Weighted clusters for the spin-1/2 Heisenberg model on the ruby lattice with centred squares, J = (1, 1, 1)

Spins 1/2 sit on the infinite ruby lattice with centred squares. Its 2D cell has nine sites (A1 to A6, B1 to B3), and A4(0,1) is A4 shifted by (0,1) cells. Each cell's 24 bonds form three symmetry classes:
class 1, J₁ = 1: A1–A3, A1–A5, A2–A4, A2–A6, A3–A5, A4–A6 (making triangles)
class 2, J₂ = 1: A1–A2, A1–A4(0,1), A2–A3(−1,0), A3–A6(0,1), A4–A5(−1,0), A5–A6 (making hexagons)
class 3, J₃ = 1: A1–B1, A1–B2, A2–B1, A2–B3(−1,0), A3–B2, A3–B3, A4–B2(0,−1), A4–B3(−1,0), A5–B1, A5–B3, A6–B1, A6–B2(0,−1) (spokes, making a connected net)
H = Σ J Sᵢ·Sⱼ counts each bond once, with ħ = 1. Bound the ground-state energy per site, e.

Bounds are rounded outwards (lower ones down, upper ones up). Unless stated otherwise, gaps and percentages come from the printed numbers.

Let c₁, c₂, c₃ be the means of ⟨S·S⟩ over each class. Then e = (2/3)c₁ + (2/3)c₂ + (4/3)c₃. Adding angular momenta shows 3c₁ ≥ −3/4 on a triangle (A1, A3, A5) and c₂ + 2c₃ ≥ −3/4 on a triangle (A1, A2, B1). Multiplying by 2/9 and 2/3 and summing gives e ≥ −0.6667.

Any state bounds e from above. These repeat a unit along the given cell vectors, perhaps with commuting or disjoint gates on top, so that interval arithmetic can evaluate them on the infinite lattice.
optimized unit | repeated by | e ≤
nine unentangled spins | (1,0) (0,1) | −0.3333
nine spins with 24 commuting gates exp(−iθSᶻSᶻ), one a bond, in local axes | (1,0) (0,1) | −0.4575
one 16-site and one 11-site cluster | (1,0) (1,−3) | −0.4628
one 16-site and one 11-site cluster joined by five 4-site gates | (1,0) (1,−3) | −0.4892

For Anderson's cluster bound, spread one cell's total couplings, 6 for c₁, 6 for c₂ and 12 for c₃, over the matching terms in a cluster, to make an operator W. Averaged over its symmetry copies, ⟨W⟩ = 9e in the ground state, so e ≥ λ/9 for its lowest eigenvalue λ. The weights can be tuned, and other terms added with weights that cancel over equivalent places, since neither changes that average. These are six of 49 clusters tried with tuned weights, each the best trade-off of bound and simplicity in its size range, except V, picked as a weaker contrast:
I, a class-3 bond with four of its six neighbours: A1, B1, A5, A2, A3, B2
II, A1 with its six neighbours: A1, A3, A5, B1, B2, A2, A4(0,1)
III, a triangle with its seven neighbours and one further site: A1, A5, B1, A3, A2, A6, A4, B2, B3, A4(1,0), A4(0,1)
IV, A1 with its six neighbours and six further sites: A1, A3, A5, B3, B1, B2, A2(1,0), A4(1,0), A6(1,0), A2, A4(0,1), A6, A6(0,1)
V, B1 with its four neighbours and eight further sites: B1, A1, A2, A5, A6, B2, B3, B2(0,−1), B3(−1,0), A3(−1,0), A3(0,−1), A4(1,0), A4(0,1)
VI, a triangle with its seven neighbours and four further sites: A1, A3, B2, A5, A4(0,1), A6(0,1), B1, B3, A2, A2(1,0), B1(0,1), B3(−1,1), A4, A6(1,0)

The table has certified lower bounds on e, with the number of free weights in brackets. The gap is from a row's best bound to the best trial state's energy, relative to that energy's magnitude, 0.4892.
cluster | sites | bonds by class | equal weights | tuned weights | added pair terms | added four-site terms | gap | seconds
I | 6 | 3+1+5 | −0.9414 | −0.6325 (6) | −0.6305 (7) | −0.6189 (14) | 27% | <0.1
II | 7 | 3+2+6 | −0.7561 | −0.5690 (3) | none free | −0.5688 (4) | 16% | <0.1
III | 11 | 6+4+10 | −0.6572 | −0.5546 (8) | −0.5515 (16) | −0.5476 (134) | 12% | 13
IV | 13 | 8+6+12 | −0.6020 | −0.5506 (11) | −0.5489 (27) | not run | 12% | 3
V | 13 | 2+6+12 | −0.8496 | −0.6278 (3) | −0.6259 (6) | not run | 28% | 0.7
VI | 14 | 6+4+12 | −0.7252 | −0.5584 (9) | −0.5484 (26) | not run | 12% | 5
On III, tuned weights close 61% of the gap from −0.6572, added pair terms 1.8% and added four-site terms 2.3%. The 11 sites of III beat the 13 of V by 0.0783.

Number the sites of IV from 1 to 13. Each row's terms share its weight evenly.
for | terms | equal weight | mean in a ground state of that W | tuned weight
c₁ | 1–2, 1–3 | 1.5 | −0.104 | 3.62
c₁ | 2–3 | 0.75 | −0.178 | 1.93
c₁ | 7–8 | 0.75 | 0.104 | 0.11
c₁ | 7–9, 8–9 | 1.5 | −0.411 | 0.36
c₁ | 10–12, 11–13 | 1.5 | −0.361 | −0.02
c₂ | 1–10, 1–11 | 2 | −0.206 | 1.71
c₂ | 2–7, 3–8 | 2 | −0.161 | 2.19
c₂ | 2–13, 3–12 | 2 | −0.299 | 2.1
c₃ | 1–5, 1–6 | 2 | −0.166 | 2.59
c₃ | 2–4, 3–4 | 2 | −0.053 | 3.17
c₃ | 2–6, 3–5 | 2 | −0.336 | 2.92
c₃ | 4–7, 4–8 | 2 | −0.424 | 1.3
c₃ | 5–10, 6–11 | 2 | −0.330 | 0.86
c₃ | 5–12, 6–13 | 2 | −0.049 | 1.16
Equal weights let c₃ be −0.424 on 4–7 but −0.049 on the equivalent 5–12. Tuning gives these two terms the weights 0.65 and 0.58, and both means become −0.203 in a mixture of the tuned W's lowest states. For total Sᶻ = 1/2, 3/2, 5/2, 7/2, 9/2, W's lowest levels are −4.9550, −4.8598, −4.6046, −4.1801, −2.8965, and no other sector goes below the least of them. With these rounded weights, interval Cholesky factorization proves W ≥ −4.9550, so e ≥ −0.5506.

That optimum still tells apart operators that the lattice makes equivalent. Added terms equalize the sets (a), (b) and (c) in turn, each the best of up to four tried, using six of the 16 further free weights.
set | added terms | mean just before its turn | weight
(a) | S·S on 1–4 | 0.179 | 0.05
(a) | S·S on 2–5, 3–6 | 0.184 | 0.27
(a) | S·S on 4–9 | 0.124 | −0.32
(b) | S·S on 7–13, 8–12 | −0.092 | 0.13
(b) | S·S on 10–11 | −0.145 | −0.13
(c) | S·S on 1–7, 1–8 | −0.045 | −0.02
(c) | S·S on 2–9, 3–9 | −0.055 | −0.23
(c) | S·S on 2–10, 3–11 | −0.043 | 0.11
(c) | S·S on 2–12, 3–13 | −0.042 | 0.14
The 14 earlier weights are now 3.53, 2.06, 0.14, 0.33, −0.06, 1.39, 2.4, 2.21, 2.47, 3.45, 2.87, 1.35, 0.82, 1.04. With this rounding, W ≥ −4.9444, so e ≥ −0.5494, a gain of 0.0012. With unrounded weights, the three steps bring 48.8%, 37.5% and 13.7% of the gain. The table's −0.5489 comes from a separate certificate, with all 27 free weights tuned to seven decimals.

The best lower bound is the table's entry for III with added four-site terms, whose certificate isn't printed. So −0.5476 ≤ e ≤ −0.4892, which is 0.1559 to 0.2143 below the unentangled state's −0.3333. Diagonalizing 18 sites with periods (1,0) (1,−2) gives an uncertified −0.5313.
uncertified mean | optimum of cluster III | best trial state | difference × coefficient in e
c₁ | −0.1858 | −0.1821 | 0.0025
c₂ | −0.2266 | −0.1584 | 0.0455
c₃ | −0.2044 | −0.1967 | 0.0103
The last column adds up to 0.0583, which differs from cluster III's gap of 0.0584 owing to rounding.

Retuning cluster IV, without added terms, at other values of J₂ gives these bounds, beside its uncertified means:
J₂ | e ≥ | c₁ | c₂ | c₃
0.25 | −0.4698 | −0.23 | −0.09 | −0.23
0.5 | −0.4886 | −0.22 | −0.14 | −0.22
0.75 | −0.5156 | −0.20 | −0.19 | −0.22
1.25 | −0.5931 | −0.18 | −0.28 | −0.18
1.5 | −0.6468 | −0.16 | −0.38 | −0.12
2 | −0.7841 | −0.13 | −0.43 | −0.09
Used as a trial state at another J₂, the original ground state has energy e + ((2/3)c₂)(J₂ − 1), which can't be below that row's bound. Since e ≤ −0.4892, J₂ = 2 gives c₂ ≥ (−0.7841 + 0.4892)/(2/3) ≥ −0.443 and J₂ = 0.25 gives c₂ ≤ (−0.4698 + 0.4892)/(−0.5) ≤ −0.038.